17 free fermions in a polyomino of 16 squares

A B C · ·
D E F · ·
G H I J K
L M N O P

A to P are unit squares. Spinless fermions fill the lowest 17 levels λₙ of the continuum −∇² in their union, which has hard walls. Bound each level and the total energy. Is Weyl's two-term formula a bound?

Bounds are rounded outwards (lower ones down, upper ones up). Gaps and percentages come from the printed numbers.

With area 16, the Li–Yau bound on the sum is 2π×17²/16 ≥ 113.4. Cutting the region into rectangles, and freeing each side that isn't entirely wall, lowers every level. A rectangle's levels are π² times the sum of (half-waves/length)² along x and y:

piece | size | hard on | levels/π²
ABCDEFGHILMN | 3×4 | left, bottom, top | (1/6)² + (1/4)² = 13/144; (1/6)² + (1/2)² = 5/18; (1/2)² + (1/4)² = 5/16; (1/2)² + (1/2)² = 1/2; (1/6)² + (3/4)² = 85/144; (5/6)² + (1/4)² = 109/144; (1/2)² + (3/4)² = 13/16; (5/6)² + (1/2)² = 17/18; (1/6)² + 1 = 37/36; (1/2)² + 1 = 5/4; (5/6)² + (3/4)² = 181/144; (7/6)² + (1/4)² = 205/144; (1/6)² + (5/4)² = 229/144; too high: (7/6)² + (1/2)² = 29/18
JKOP | 2×2 | right, bottom, top | (1/4)² + (1/2)² = 5/16; (3/4)² + (1/2)² = 13/16; (1/4)² + 1 = 17/16; (3/4)² + 1 = 25/16; too high: (5/4)² + (1/2)² = 29/16

Hard partitions raise every level:

piece | size | levels/π²
ABCDEFGHILMN | 3×4 | (1/3)² + (1/4)² = 25/144; (1/3)² + (1/2)² = 13/36; (2/3)² + (1/4)² = 73/144; (1/3)² + (3/4)² = 97/144; (2/3)² + (1/2)² = 25/36; (2/3)² + (3/4)² = 145/144; 1 + (1/4)² = 17/16; (1/3)² + 1 = 10/9; 1 + (1/2)² = 5/4; (2/3)² + 1 = 13/9; 1 + (3/4)² = 25/16; (1/3)² + (5/4)² = 241/144; (4/3)² + (1/4)² = 265/144; 1 + 1 = 2; too high: (2/3)² + (5/4)² = 289/144
JKOP | 2×2 | (1/2)² + (1/2)² = 1/2; (1/2)² + 1 = 5/4; 1 + (1/2)² = 5/4; 1 + 1 = 2; too high: (1/2)² + (3/2)² = 5/2

Crouzeix–Raviart levels μₙ on triangles of diameter at most h give 1/λₙ ≤ 1/μₙ + (0.1893h)² (Liu). This proves λ₂₁ ≥ 20.8, which lets the Lehmann–Goerisch method turn 20 piecewise polynomial Ritz functions into lower bounds. Level by level, there are four lower bounds and two upper ones:

n | ≥ cut | ≥ enclosing 5×4 box | ≥ Liu | ≥ Lehmann | ≤ Ritz | ≤ partitioned
1 | 0.89 | 1.01 | 1.55 | 1.56290 | 1.56291 | 1.72
2 | 2.74 | 2.19 | 3.02 | 3.03610 | 3.03611 | 3.57
3 | 3.08 | 2.86 | 3.82 | 3.84103 | 3.84104 | 4.94
4 | 3.08 | 4.04 | 4.91 | 4.93904 | 4.93905 | 5.01
5 | 4.93 | 4.16 | 6.27 | 6.31614 | 6.31615 | 6.65
6 | 5.82 | 5.94 | 6.57 | 6.61495 | 6.61496 | 6.86
7 | 7.47 | 6.02 | 8.24 | 8.31062 | 8.31064 | 9.94
8 | 8.01 | 6.93 | 9.26 | 9.36908 | 9.36911 | 10.49
9 | 8.01 | 7.13 | 10.55 | 10.65225 | 10.65229 | 10.97
10 | 9.32 | 8.78 | 10.79 | 10.88338 | 10.88343 | 12.34
11 | 10.14 | 9.10 | 11.40 | 11.50973 | 11.50979 | 12.34
12 | 10.48 | 10.26 | 12.20 | 12.33697 | 12.33703 | 12.34
13 | 12.33 | 10.48 | 13.43 | 13.61295 | 13.61303 | 14.26
14 | 12.40 | 11.44 | 14.54 | 14.76147 | 14.76159 | 15.43
15 | 14.05 | 11.86 | 15.69 | 15.91451 | 15.91490 | 16.52
16 | 15.42 | 12.33 | 16.22 | 16.43935 | 16.44009 | 18.17
17 | 15.69 | 13.42 | 16.72 | 16.98106 | 16.98148 | 19.74

Below, bracketing sums the cut and partitioned columns, and the finer Liu row and the last row sum theirs. The other rows are separate runs. Rows with a polynomial degree use Lehmann–Goerisch and Ritz, on meshes that are plain or graded towards the re-entrant corners. Liu's totals are compared with the last upper bound.

method | size | total ≥ | total ≤ | gap/upper | time
bracketing | 2 and 2 pieces | 143 | 182 | 21% | –
Liu, h = 0.50 | 366 edges | 142.5 | – | 15% | 40 ms
Liu, h = 0.13 | 6072 edges | 165.1 | – | 1.2% | 0.6 s
degree 2 | 111 functions | no bound, as Ritz value 20 is 23.44 | 174.0 | – | 6 ms
degree 3 | 262 functions | 165.6 | 167.7 | 1.3% | 20 ms
degree 3, graded | 364 functions | 165.9 | 167.6 | 1.0% | 30 ms
degree 5, graded | 1336 functions | 167.0815 | 167.0836 | 0.0013% | 70 ms

With perimeter 18, Weyl's (16λ − 18√λ)/(4π) = n − 1/2 gives 1.97, 3.19, 4.29, 5.35, 6.37, 7.37, 8.36, 9.33, 10.3, 11.2, 12.2, 13.1, 14.0, 15.0, 15.9, 16.8, 17.7. It is over 0.6% too high for n = 1, 2, 3, 4, 5, 6, 10, 11, 12, 13, 14, 16 and 17 and over 0.6% too low for n = 9, so it bounds the levels from neither side. Its total is 172.